Euler–Rayleigh sums for a confined well in three dimensions

(a) A particle in three dimensions is kept in r < 1, with ∂ψ/∂n = −2ψ at r = 1. It has H = p² − λv, with ħ = 1 and v = 1/r − r. Enclose the coupling λ₁ above which it has a negative level. Also bound the next such coupling λ₂ with the same symmetry.
(b) Enclose the coupling λ₁ above which it has a negative level with angular momentum ℓ = 2. The rest is as in (a).

Bounds are rounded outwards (lower ones down, upper ones up). Gaps and percentages come from the rounded numbers as printed.

(a) The lowest state f is radial. Here ∇²f = f″ + 2f′/r, with weight r². The wall sets f′(1) = −2f(1). The regular solution of −∇²f = λvf is Σ(−λ)ᵏfₖ, with f₀ = 1, and each rⁿ in vfₖ puts rⁿ⁺²/((n + 2)(n + 3)) into fₖ₊₁. With cₖ = fₖ(1) + fₖ′(1)/2, Σ(−λ)ᵏcₖ is entire of order ½ and equals Π(1 − λ/λⱼ). Newton's identities give sₖ = Σλⱼ⁻ᵏ, and sₖ^(−1/k) < λ₁ < sₖ₋₁/sₖ.

Order 1:
  f₁ = r/2 − r³/12
  c₁ = 3/4 − 5/24 = 13/24
  s₁ = c₁ = 13/24
so λ₁ ≥ 1.84.

Order 2:
  f₂ = r²/12 − 7r⁴/240 + r⁶/504
  c₂ = 1/6 − 7/80 + 1/126 = 439/5040
  s₂ = c₁s₁ − 2c₂ = 169/576 − 439/2520 = 267/2240
so λ₁ ≥ 2.89 and λ₁ ≤ 4.55.

Order 3:
  f₃ = r³/144 − 3r⁵/800 + 157r⁷/282240 − r⁹/45360
  c₃ = 5/288 − 21/1600 + 157/62720 − 11/90720 = 168109/25401600
  s₃ = c₁s₂ − c₂s₁ + 3c₃ = 1157/17920 − 5707/120960 + 168109/8467200 = 70067/1881600
so λ₁ ≥ 2.994 and λ₁ ≤ 3.201.

So 2.994 ≤ λ₁ ≤ 3.201, a gap of 6.9% of λ₁ itself. Numerically (uncertified) λ₁ ≈ 3.0115. On the same scale the lower bounds 1.840, 2.890 and 2.994 miss it by 39%, 4.0% and 0.58%, and the upper bounds 4.550 and 3.201 by 51% and 6.3%.

Removing the first term from s₂, which works best, gives λ₂ ≥ (267/2240 − 1/3.201²)^(−1/2) ≥ 6.8, against about 12.1 (uncertified).

(b) Writing ψ = r²Yf(r), with Y a spherical harmonic, makes f a radial function in 7 dimensions, with ∇²f = f″ + 6f′/r and weight r⁶. The wall sets f′(1) = −4f(1). The regular solution of −∇²f = λvf is Σ(−λ)ᵏfₖ, with f₀ = 1, and each rⁿ in vfₖ puts rⁿ⁺²/((n + 2)(n + 7)) into fₖ₊₁. With cₖ = fₖ(1) + fₖ′(1)/4, Σ(−λ)ᵏcₖ is entire of order ½ and equals Π(1 − λ/λⱼ).

Order 1:
  f₁ = r/6 − r³/24
  c₁ = 5/24 − 7/96 = 13/96
  s₁ = c₁ = 13/96
so λ₁ ≥ 7.3.

Order 2:
  f₂ = r²/84 − 5r⁴/864 + r⁶/1584
  c₂ = 1/56 − 5/432 + 5/3168 = 523/66528
  s₂ = c₁s₁ − 2c₂ = 169/9216 − 523/33264 = 5567/2128896
so λ₁ ≥ 19.5 and λ₁ ≤ 51.8.

Order 3:
  f₃ = r³/2016 − 107r⁵/302400 + 61r⁷/798336 − r⁹/199584
  c₃ = 1/1152 − 107/134400 + 61/290304 − 13/798336 = 3031/11404800
  s₃ = c₁s₂ − c₂s₁ + 3c₃ = 72371/204374016 − 6799/6386688 + 3031/3801600 = 147913/1703116800
so λ₁ ≥ 22.5 and λ₁ ≤ 30.2.

So 22.5 ≤ λ₁ ≤ 30.2, a gap of 32% of λ₁ itself. Numerically (uncertified) λ₁ ≈ 23.99. On the same scale the lower bounds 7.3, 19.5 and 22.5 miss it by 70%, 19% and 6.2%, and the upper bounds 51.8 and 30.2 by 116% and 26%.

Removing the first term from s₃, which works best, gives λ₂ ≥ (147913/1703116800 − 1/30.2³)^(−1/3) ≥ 27, against about 45.5 (uncertified).